Handy–Bessis bounds for the potential −4/r + 0.5r² + 0.1r³ + r⁴ (three dimensions, ℓ = 1)

A particle in three dimensions has H = ½p² + V(r), with V = −4/r + 0.5r² + 0.1r³ + r⁴ and ħ = m = 1. Its angular momentum is ℓ = 1. Bound the lowest level of this sector, E₀.

Bounds, including derived ones, are rounded outwards (lower ones down, upper ones up). Widths come from the printed numbers.

The reduced radial function u obeys −0.5u″ + Uu = Eu, with U = r⁻² − 4r⁻¹ + 0.5r² + 0.1r³ + r⁴, and vanishes at the origin like r². The lowest state has no node, so μₜ = ∫rᵗ Gu dr, with G = r², are the moments of a positive measure. For a test function Gh, (H − E)Gh = GR with
  R = −0.5h″ − 2r⁻¹h′ + (r⁴ + 0.1r³ + 0.5r² − 4r⁻¹ − E)h.
At E = E₀, ∫GRu dr = 0. Taking h = rᵗ gives
  μₜ₊₄ + 0.1μₜ₊₃ + 0.5μₜ₊₂ − Eμₜ − 4μₜ₋₁ − 0.5t(t + 3)μₜ₋₂ = 0
With μ₀ = 1, in terms of E, μ₁, μ₋₁, μ₂ and μ₃,
  μ₄ = E + 4μ₋₁ − 0.5μ₂ − 0.1μ₃
  μ₅ = 4 − 0.1E + Eμ₁ + 1.6μ₋₁ + 0.05μ₂ − 0.49μ₃
  μ₆ = 4.6 − 0.49E + 4μ₁ − 0.1Eμ₁ − 2.16μ₋₁ + 0.245μ₂ + Eμ₂ + 0.099μ₃
  μ₇ = (−24600 + 990E + 86000μ₁ − 4900Eμ₁ − 5840μ₋₁ + 39505μ₂ − 1000Eμ₂ + 2351μ₃ + 10000Eμ₃)/10000

Their Hankel matrix must be positive, also when weighted by r⁻¹. For instance,
  μ₂μ₄ − μ₃² = Eμ₂ − 0.5μ₂² − 0.1μ₂μ₃ + 4μ₂μ₋₁ − μ₃² ≥ 0
  μ₃μ₅ − μ₄² = −E² + Eμ₂ + 4μ₃ + 0.1Eμ₃ − 8Eμ₋₁ + Eμ₁μ₃ − 0.25μ₂² − 0.05μ₂μ₃ + 4μ₂μ₋₁ − 0.5μ₃² + 2.4μ₃μ₋₁ − 16μ₋₁² ≥ 0
Where that fails, some h has R > 0, which the integral above forbids at E₀. At E = −0.5,
  h = r⁴ − 7r³ + 19.3r² − 24.65r + 12.28
  h′ = 4r³ − 21r² + 38.6r − 24.65
  h″ = 12r² − 42r + 38.6
  R = r⁸ − 6.9r⁷ + 19.1r⁶ − 26.22r⁵ + 19.965r⁴ − 18.597r³ + 29.79r² − 26.525r + 8.24 + 0.18r⁻¹
R is positive for r > 0, with minimum 0.030 at r ≈ 0.957. As h > 0 too, the local energy E + R/h exceeds E, and E₀ > −0.5 (Barta).
At E = 0.6,
  h = r⁴ + 100r³ − 500r² + 840r − 474
  h′ = 4r³ + 300r² − 1000r + 840
  h″ = 12r² + 600r − 1000
  R = r⁸ + 100.1r⁷ − 489.5r⁶ + 840r⁵ − 640.6r⁴ + 308.6r³ − 351r² + 596r − 575.6 + 216r⁻¹
R is positive for r > 0, with minimum 4.3 at r ≈ 1.67. Here h changes sign at r ≈ 1.39. Kept only where h < 0, so that hR < 0, the test function is a trial state of energy below E, so E₀ < 0.6.
The table has the best bounds found as more moments are used, each with an exactly checked h. Diagonalization guides the search for E. The interval's width is relative to the first excitation energy in this sector, E₁ − E₀ ≈ 6.15.

moments up to | matrix size | E₀ | width | seconds
r⁴ | 3 | none | — | 0.01
r⁶ | 4 | ≥ −11.2 | — | 0.03
r⁸ | 5 | [−0.41, 0.4] | 0.13 | 0.04
r¹⁰ | 6 | [−0.258, −0.191] | 0.011 | 0.03
r¹² | 7 | [−0.2250, −0.214] | 0.0018 | 0.06
r¹⁴ | 8 | [−0.2218, −0.2199] | 3.1×10⁻⁴ | 0.07
r¹⁶ | 9 | [−0.22071, −0.22038] | 5.4×10⁻⁵ | 0.07
r²⁰ | 11 | [−0.2206230, −0.220613] | 1.6×10⁻⁶ | 0.1
r²⁴ | 13 | [−0.22062117, −0.22062088] | 4.7×10⁻⁸ | 0.2

With moments up to r¹⁰: without the matrix weighted by r⁻¹, only E₀ ≥ −0.258 is found. Any positive factor may multiply both the measure and the test function, which changes the recursion. With moments up to r¹⁰, and factors scaled to the diagonalized state's size:

factor | E₀ | width
exp(−1.3r) | [−0.237, −0.184] | 0.0086
exp(−3r) | [−0.256, −0.200] | 0.0091
exp(−10r) | [−1.3, 1.3] | 0.42
exp(−0.8r²) | [−0.239, −0.200] | 0.0063
exp(−2r²) | [−0.236, −0.210] | 0.0042
exp(−5r²) | [−412.5, 0.9] | 67

With the factor exp(−2r²),
  R = −0.5h″ + (4r − 2r⁻¹)h′ + (r⁴ + 0.1r³ − 7.5r² + 10 − 4r⁻¹ − E)h
  μₜ₊₄ + 0.1μₜ₊₃ − 7.5μₜ₊₂ + [2(2t + 5) − E]μₜ − 4μₜ₋₁ − 0.5t(t + 3)μₜ₋₂ = 0
At E = −0.24,
  h = r⁶ − 6r⁵ + 15.6r⁴ − 22.3r³ + 21.5r² − 12.61r + 6.29
  h′ = 6r⁵ − 30r⁴ + 62.4r³ − 66.9r² + 43r − 12.61
  h″ = 30r⁴ − 120r³ + 187.2r² − 133.8r + 43
  R = r¹⁰ − 5.9r⁹ + 7.5r⁸ + 24.26r⁷ − 63.49r⁶ − 28.65r⁵ + 250.123r⁴ − 343.148r³ + 215.785r² − 64.8664r + 7.3496 + 0.06r⁻¹
R is positive for r > 0, with minimum 0.0093 at r ≈ 0.894. Also h > 0, so E₀ > −0.24.
At E = −0.206,
  h = r⁶ + 200r⁵ − 1050r⁴ + 2190r³ − 2900r² + 2052r − 1187
  h′ = 6r⁵ + 1000r⁴ − 4200r³ + 6570r² − 5800r + 2052
  h″ = 30r⁴ + 4000r³ − 12600r² + 13140r − 5800
  R = r¹⁰ + 200.1r⁹ − 1037.5r⁸ + 585r⁷ + 5228.206r⁶ − 8625.8r⁵ − 7575.1r⁴ + 33322.44r³ − 37954.9r² + 21040.712r − 5822.522 + 644r⁻¹
R is positive for r > 0, with minimum 0.72 at r ≈ 0.700. Here h changes sign at r ≈ 2.76, so E₀ < −0.206.

moments up to | E₀ with this factor | width | seconds
r⁴ | none | — | 0.01
r⁶ | [−3.5, 1.1] | 0.75 | 0.03
r⁸ | [−0.40, −0.08] | 0.052 | 0.03
r¹⁰ | [−0.236, −0.210] | 0.0042 | 0.04
r¹² | [−0.2216, −0.2191] | 4.1×10⁻⁴ | 0.06
r¹⁴ | [−0.22070, −0.22044] | 4.2×10⁻⁵ | 0.07
r¹⁶ | [−0.220629, −0.220610] | 3.1×10⁻⁶ | 0.1
r²⁰ | [−0.22062115, −0.22062102] | 2.1×10⁻⁸ | 0.2

Perturbation theory about the Coulomb potential −6/r, whose lowest state is r² exp(−3r), multiplies that state by 1 + h₁ + h₂ + …, with
  h₁ = (3240r − 1173r² − 782r³ − 387r⁴ − 216r⁵)/3240
Its partial sums, of the terms as rounded, compare with the best bounds on E₀ as follows.

order | energy term | sum | (sum − nearer bound)/(E₁ − E₀)
0 and 1 | 67/216 ≈ 0.310 | 0.310 | 0.086
2 | ≈ −3.813 | −3.503 | −0.53
3 | ≈ 62.432 | 58.929 | 9.6
4 | ≈ −2327.007 | −2268.078 | −370

Let E* be the lowest level for ℓ = 2. With test functions r³ exp(−2r²) h,
  R = −0.5h″ + (4r − 3r⁻¹)h′ + (r⁴ + 0.1r³ − 7.5r² + 14 − 4r⁻¹ − E)h
  μₜ₊₄ + 0.1μₜ₊₃ − 7.5μₜ₊₂ + [2(2t + 7) − E]μₜ − 4μₜ₋₁ − 0.5t(t + 5)μₜ₋₂ = 0
  μ₄ = −14 + E + 4μ₋₁ + 7.5μ₂ − 0.1μ₃
  μ₅ = 5.4 − 0.1E − 18μ₁ + Eμ₁ + 2.6μ₋₁ − 0.75μ₂ + 7.51μ₃
  μ₆ = −98.54 + 7.51E + 5.8μ₁ − 0.1Eμ₁ + 29.74μ₋₁ + 34.325μ₂ + Eμ₂ − 1.501μ₃
At E = 3.4,
  h = r⁴ − 3.4r³ + 7r² − 5.4r + 3.97
  h′ = 4r³ − 10.2r² + 14r − 5.4
  h″ = 12r² − 20.4r + 14
  R = r⁸ − 3.3r⁷ − 0.84r⁶ + 20.8r⁵ − 22.47r⁴ − 39.943r³ + 96.025r² − 66.04r + 14.682 + 0.32r⁻¹
R is positive for r > 0, with minimum 0.046 at r ≈ 1.28. Also h > 0, so E* > 3.4.
At E = 3.6,
  h = r⁴ − 4r³ + 3.6r² − 1.5r − 2.12
  h′ = 4r³ − 12r² + 7.2r − 1.5
  h″ = 12r² − 24r + 7.2
  R = r⁸ − 3.9r⁷ − 4.3r⁶ + 28.86r⁵ − 2.87r⁴ − 82.562r³ + 80.14r² + 12r − 41.248 + 12.98r⁻¹
R is positive for r > 0, with minimum 0.024 at r ≈ 1.14. Here h changes sign at r ≈ 3.06, so E* < 3.6.
Moments up to r²⁰ put E* in [3.48704878, 3.48704886], and E* − E₀ in [3.70766980, 3.70767001].